Replacing the long-range repulsion in a 12-dot piece of the triangular lattice by a short-range lower bound

The dots, with one orbital each, lie on a triangular grid:

   1   2   3
 4       5   6
   7   8       9
    10  11  12

The 17 nearest-neighbour bonds are 1–2–3, 5–6, 7–8, 10–11–12, 1–4, 2–5, 3–5, 3–6, 4–7, 5–8, 6–9, 7–10, 8–10, 8–11 and 9–12. The Hamiltonian is H = −t Σ hᵢⱼ + U Σ nᵢ↑nᵢ↓ + Σ Vᵢⱼnᵢnⱼ, where hᵢⱼ = Σσ (c†ᵢσ cⱼσ + h.c.) hops along a bond. Here t = 1 and U = 4, so energies are in units of t. The last sum has each pair of dots once. At r spacings apart, Vᵢⱼ is 1.6/r rounded to 0.01.

E₀ is the lowest energy of this finite extended Hubbard model with three electrons. How much of the repulsion can a short-range model keep, while staying below it as an operator?

Bounds are rounded outwards (lower ones down, upper ones up), and the uniform repulsion W is rounded down. Errors come from the printed numbers.

Up to one-body terms the repulsion is ½Σᵢⱼ Vᵢⱼnᵢnⱼ, with Vᵢᵢ = U. Its rows for inequivalent dots are:
dot 1: 4.00, 1.60, 0.80, 1.60, 0.92, 0.60, 0.92, 0.80, 0.46, 0.60, 0.53, 0.44
dot 2: 1.60, 4.00, 1.60, 0.92, 1.60, 0.92, 0.80, 0.92, 0.60, 0.60, 0.60, 0.53
dot 3: 0.80, 1.60, 4.00, 0.60, 1.60, 1.60, 0.60, 0.80, 0.80, 0.53, 0.60, 0.60
dot 5: 0.92, 1.60, 1.60, 0.80, 4.00, 1.60, 0.92, 1.60, 0.92, 0.80, 0.92, 0.80

Put xᵢ = nᵢ − ρᵢ, with ρ = (0.11, 0.29, 0.38, 0.11, 0.32, 0.29, 0.29, 0.32, 0.11, 0.38, 0.29, 0.11) rounded from the symmetry-averaged density of H's numerical ground state and adjusted so that Σxᵢ = 0; all eigenvalues below are on such neutral vectors. If V − W is positive semidefinite on them, dropping ½x·(V − W)x can only lower the energy. This is Onsager's argument, and it leaves the repulsion W and a one-body potential. The simpler model's ground state, tried in the full H, also gives an upper bound. A uniform on-site W can be as large as V's least eigenvalue, 1.714, whose charge pattern is (0.24, −0.32, 0.13, −0.24, 0.41, −0.32, 0.32, −0.41, 0.24, −0.13, 0.32, −0.24). With W = 1.71, the dropped term's mean in H's numerical ground state is spread over V's eigenvectors as follows.

eigenvalue v | ⟨x²⟩ along it | ½(v − 1.71)⟨x²⟩
1.714 | 0.2607 | 0.001
1.924 | 0.2910 | 0.031
1.971 | 0.1653 | 0.022
2.014 | 0.2987 | 0.045
2.429 | 0.2312 | 0.083
2.482 | 0.1980 | 0.076
2.668 | 0.2989 | 0.143
3.289 | 0.2062 | 0.163
3.937 | 0.1451 | 0.162
5.551 | 0.1190 | 0.229
5.601 | 0.0976 | 0.190

A small semidefinite program then chooses, for each of three ranges, a W that is positive semidefinite on neutral vectors and makes that mean nearly least, and V − W ⪰ 0 is checked exactly after rounding. The table has one entry of each symmetry class where some W isn't 0.

dot or pair | V | W on-site | W up to one bond | W up to two bonds
1 | 4.00 | 1.72 | 2.78 | 3.01
2 | 4.00 | 1.52 | 2.85 | 3.10
3 | 4.00 | 2.30 | 3.06 | 3.40
5 | 4.00 | 1.84 | 2.87 | 3.04
1–2 | 1.60 | 0 | 0.70 | 0.71
1–4 | 1.60 | 0 | 0.78 | 0.69
2–3 | 1.60 | 0 | 0.72 | 0.93
2–5 | 1.60 | 0 | 0.60 | 0.74
3–5 | 1.60 | 0 | 0.63 | 0.84
5–8 | 1.60 | 0 | 0.56 | 0.68
1–3 | 0.80 | 0 | 0 | 0.15
1–5 | 0.92 | 0 | 0 | 0.09
1–7 | 0.92 | 0 | 0 | 0.08
2–6 | 0.92 | 0 | 0 | 0.24
2–8 | 0.92 | 0 | 0 | 0.11
3–8 | 0.80 | 0 | 0 | 0.08

Each interacting model's energy is certified by Cholesky factorization in every spin sector, in about 0.09 s. The best determinant found gives −5.109, which is 0.187 above the last row's upper bound. Errors are measured from that bound, as shares of this correlation energy.

W | largest eigenvalue of V − W | dropped term's mean in H's state | Σ⟨nᵢ↑nᵢ↓⟩ in the simpler model | E₀ ≥ | E₀ ≤ | lower bound's error
none (Hartree) | 5.60 | 3.121 | 0.16 | −8.753 | −4.288 | 1849%
uniform on-site | 3.89 | 1.145 | 0.11 | −6.510 | −5.199 | 649%
on-site | 3.89 | 1.042 | 0.11 | −6.418 | −5.186 | 600%
up to one bond | 1.56 | 0.264 | 0.09 | −5.570 | −5.286 | 147%
up to two bonds | 1.38 | 0.126 | 0.09 | −5.427 | −5.291 | 70%
all of V | 0.00 | 0.000 | 0.09 | −5.297 | −5.296 | –

Cutting V off in the fluctuations x, while keeping the one-body potential, isn't safe. Taking U alone or U and the bonds' Vᵢⱼ as W leaves least eigenvalues of −2.29 and −2.36 in V − W, and gives energies of about −3.833 and −4.993, both above E₀.